Ground-state energy of soft matter in the plane with the double-Gaussian potential exp(−0.6r²) − 0.25 exp(−1.8r²)

Identical classical particles lie in the plane at mean density 1, with the pair energy v(r) = exp(−0.6r²) − 0.25 exp(−1.8r²). They may coincide. Bound e₀, the infimum of the energy per particle e over all periodic configurations, with any cell and any number of particles in it.

Bounds are rounded outwards (lower ones down, upper ones up). Unless stated otherwise, gaps come from the printed bounds.

Poisson summation gives, for any smooth and rapidly falling radial h,
e = [ĥ(0) − h(0)]/2 + ½ Σ n (v − h)(r) + ½ Σ m ĥ(k),
where n is the mean number of partners at distance r, m ≥ 0 is the Bragg intensity at |k| > 0 (1 for each reciprocal vector of a lattice), and transforms use exp(−2πik·x). The first term is Cohn and Kumar's bound if h ≤ v and ĥ ≥ 0. Numerically v̂(0) = 4.79966, and v̂ dips to −0.048 at k = 0.57, so h = v isn't allowed. The triangular crystal has its first Bragg shell at 1.075, and putting that at the dip would take (1.075/0.57)² = 3.6 particles per site.

The best trial crystal from a wider scan, and four of its rivals, with each pair on a site costing v(0) = 0.75. Both v and e use the unrounded r, and e covers all shells, with the tail bounded.
crystal | per site | first three r (n) on other sites | v(r) | e, at most
triangular | 4 | 2.149 (24), 3.722 (24), 4.298 (24) | 0.0625, 0.000245, 1.53×10⁻⁵ | 1.87838
triangular | 3 | 1.861 (18), 3.224 (18), 3.722 (18) | 0.125, 0.00196, 0.000245 | 1.8916
square | 3 | 1.732 (12), 2.449 (12), 3.464 (12) | 0.164, 0.0273, 0.000747 | 1.9049
square | 4 | 2 (16), 2.828 (16), 4 (16) | 0.0905, 0.00823, 6.77×10⁻⁵ | 1.9158
square | 2 | 1.414 (8), 2 (8), 2.828 (8) | 0.294, 0.0905, 0.00823 | 1.9678

A certificate of degree 3. With x = 0.25πr² and y = πk²/0.25, the transform takes x, x², x³ times e⁻ˣ to 1 − y, 2 − 4y + y², 6 − 18y + 9y² − y³ times 0.25^(−1) e⁻ʸ. So
h = (0.7499 + 0.2663x + 0.07235x² − 0.006717x³) e⁻ˣ has
ĥ = 0.25^(−1) (1.120598 − 0.434794y + 0.011897y² + 0.006717y³) e⁻ʸ.
Interval arithmetic proves h ≤ v and ĥ ≥ 0. It's nearly tight at r = 0 (v = 0.7500, h = 0.7499), r = 2.06 (v = 0.07826, h = 0.07825) and k = 0.57 (ĥ = 5.9×10⁻⁵). With ĥ(0) = 4.4824 it gives e₀ ≥ 1.866.

Higher degrees, verified in the same way, with the best of five widths. Gaps are relative to the correlation energy, 0.5214, by which the upper bound undercuts the 2.3998 of uncorrelated particles. The shells (uncertified) are the first with a weight over 0.001 in the relaxed optimum, the cheapest n, m ≥ 0 that obey Poisson's formula to that degree. No configuration need have them.
degree | x/πr² | r (n) | k (m) | lower bound | gap | seconds (for that width)
3 | 0.25 | 0 (2.62), 2.065 (22.8) | 0.571 (6.34) | 1.8667 | 2.2% | 0.02
7 | 0.25 | 0 (2.64), 2.054 (22), 3.675 (34.8) | 0.564 (6.03), 1.011 (9.92) | 1.87126 | 1.4% | 0.05
15 | 0.25 | 0 (2.64), 2.052 (21.9), 3.558 (22.4) | 0.563 (6), 0.977 (6.16) | 1.87166 | 1.3% | 0.06
27 | 0.4 | 0 (2.64), 2.051 (21.9), 3.553 (21.9) | 0.563 (6), 0.975 (6) | 1.87167 | 1.3% | 0.1
Degree 41 gave no better verified bound. So 1.87167 ≤ e₀ ≤ 1.87838.

The gap, from unrounded values, shell by shell in the best trial state:
shell | n or m | share of gap
r = 0 | 3 | under 0.1%
r = 2.149 | 24 | 27.3%
r = 3.722 | 24 | 0.6%
k = 0.537 | 6 | 68.0%
k = 0.931 | 6 | 2.9%
k = 1.075 | 6 | 0.4%
Farther shells supply 0.8%.

The last h also proves e₀ ≥ 2.24667ρ − 0.375 at every density ρ. If no two particles are closer than r₀, h ≤ v is only needed beyond it, and degree 41 gives e ≥ 1.87244 for r₀ = 0.05, e ≥ 1.87474 for r₀ = 0.1 and e ≥ 1.88573 for r₀ = 0.2. So no configuration that keeps all particles 0.2 apart can reach e₀.